Diffusion coefficient of a generalized exclusion process with up to 2 particles a site

Each site of an infinite chain holds 0 to 2 particles. Strings of adjacent sites change at these rates:
10 ⇌ 01: 3 both ways
11 ⇌ 02: 2 forward, 1 back
20 ⇌ 11: 1 forward, 2 back
21 ⇌ 12: 3 both ways
In equilibrium the sites are independent, and 0, 1, 2 have probabilities 1/2, 1/4, 1/4. Particles are conserved, so there is no gap: if nothing else is conserved, hydrodynamics predicts that a wave of small wave number k relaxes at the rate Dk². Bound the Green–Kubo coefficient D.

Bounds are rounded outwards (lower ones down, upper ones up). Percentages come from the printed bounds, and the one after “at least” is rounded down.

The density is 3/4, and the particle number's variance per site is χ = 11/16. By the Varadhan–Spohn formula, Dχ is the infimum of ΣPc(d + δG)². The sum is over the forward moves, of probability P, rate c and particle displacement d, and δG is the change in any weighted count G of local patterns. G = 0 gives Dχ ≤ (1/8)(3) + (1/16)(2) + (1/8) + (1/16)(3) = 13/16, so D ≤ 13/11.

Upper bounds. Let N count a pattern, with * for any site. Scaling one count optimally removes b²/A, where b = ΣPc·d·δG and A = ΣPc·δG². For G = N(12) − N(21), the flux Pc splits by (d, δG) as (1, −1): 3/32, (1, 0): 49/128, (1, 1): 17/64, (1, 2): 9/128. The distinct gains from a pattern of up to 3 sites that contains no 0, alone or less its mirror image:
G | b | A | D ≤
N(12) | 5/32 | 37/128 | 1.059
N(112) | 5/128 | 301/2048 | 1.167
N(122) | 5/128 | 181/2048 | 1.157
N(12) − N(21) | 5/16 | 41/64 | 0.9601
N(112) − N(211) | 5/64 | 221/1024 | 1.141
N(122) − N(221) | 5/64 | 149/1024 | 1.121
Together, N(12) − N(21) and N(1*2) − N(2*1) have A = [[41,−11], [−11,44]]/64 and b = (5/16, 0). The weights −A⁻¹b = (−80/153, −20/153) remove b·A⁻¹b, and give D ≤ 0.9442.

Lower bounds. Take other reversible rates a, of either sign, on the same moves, such that forward minus backward rates in a window equal h(window less its last site) − h(window less its first). Then ΣPa·δG = 0 for every G, and Cauchy–Schwarz gives Dχ ≥ (ΣPad)²/Σ(Pa²/c).
With each rule padded to 2 sites, take a = 1 for 10→01, 2 for 11→02, 1 for 20→11, and otherwise 0. Then h = [1] + [2], where brackets test a pattern. So Dχ ≥ (3/8)²/(7/24), and D ≥ 54/77.
With each rule padded to 4 sites, take a = 8 for 0100→0010, 11 for 0101→0011, 6 for 0102→0012, 11 for 1100→1010, 14 for 1101→1011, 9 for 1102→1012, 6 for 2100→2010, 9 for 2101→2011, 4 for 2102→2012, 10 for 0110→0020, 14 for 0111→0021, 16 for 0112→0022, 6 for 1110→1020, 10 for 1111→1021, 12 for 1112→1022, 4 for 2110→2020, 8 for 2111→2021, 10 for 2112→2022, 5 for 0200→0110, 3 for 0201→0111, 2 for 0202→0112, 7 for 1200→1110, 5 for 1201→1111, 4 for 1202→1112, 8 for 2200→2110, 6 for 2201→2111, 5 for 2202→2112, 1 for 0210→0120, 8 for 0211→0121, 2 for 0212→0122, 8 for 1210→1120, 15 for 1211→1121, 9 for 1212→1122, 2 for 2210→2120, 9 for 2211→2121, 3 for 2212→2122. Then h = 8[*1*] + 3[*11] − 2[*12] + 5[*2*] + 2[*21] + 3[*22] − 3[1*1] + 2[1*2] + 3[11*] − 8[111] − 12[112] + 2[12*] + 8[121] − 4[122] + 2[2*1] + 3[2*2] − 2[21*] − 12[211] − 2[212] + 3[22*] − 4[221] − 6[222]. So Dχ ≥ (21/8)²/(2159/192), and D ≥ 0.8913.

Optimizing over all patterns, or all such rates, within a window:
sites | independent choices of a | D ≥ | D ≤ | seconds
2 | 2 | 0.7033 | 0.9601 | 0.01
3 | 2 | 0.7033 | 0.9409 | 0.01
4 | 8 | 0.8922 | 0.9375 | 0.1
5 | 16 | 0.8998 | 0.9367 | 0.8
6 | 54 | 0.9260 | – | 0.6

So 0.9260 ≤ D ≤ 0.9367, a width of 1.1% of the upper bound. The uncorrelated estimate G = 0 is too high by at least 26%. With the same rates at other densities (a on 5 sites, G on 4):
density | bound from G = 0 | D ≥ | D ≤
11/172 | 2.235 | 2.208 | 2.212
5/22 | 1.605 | 1.486 | 1.500
3/2 | 1.286 | 1.058 | 1.087
171/92 | 1.839 | 1.767 | 1.776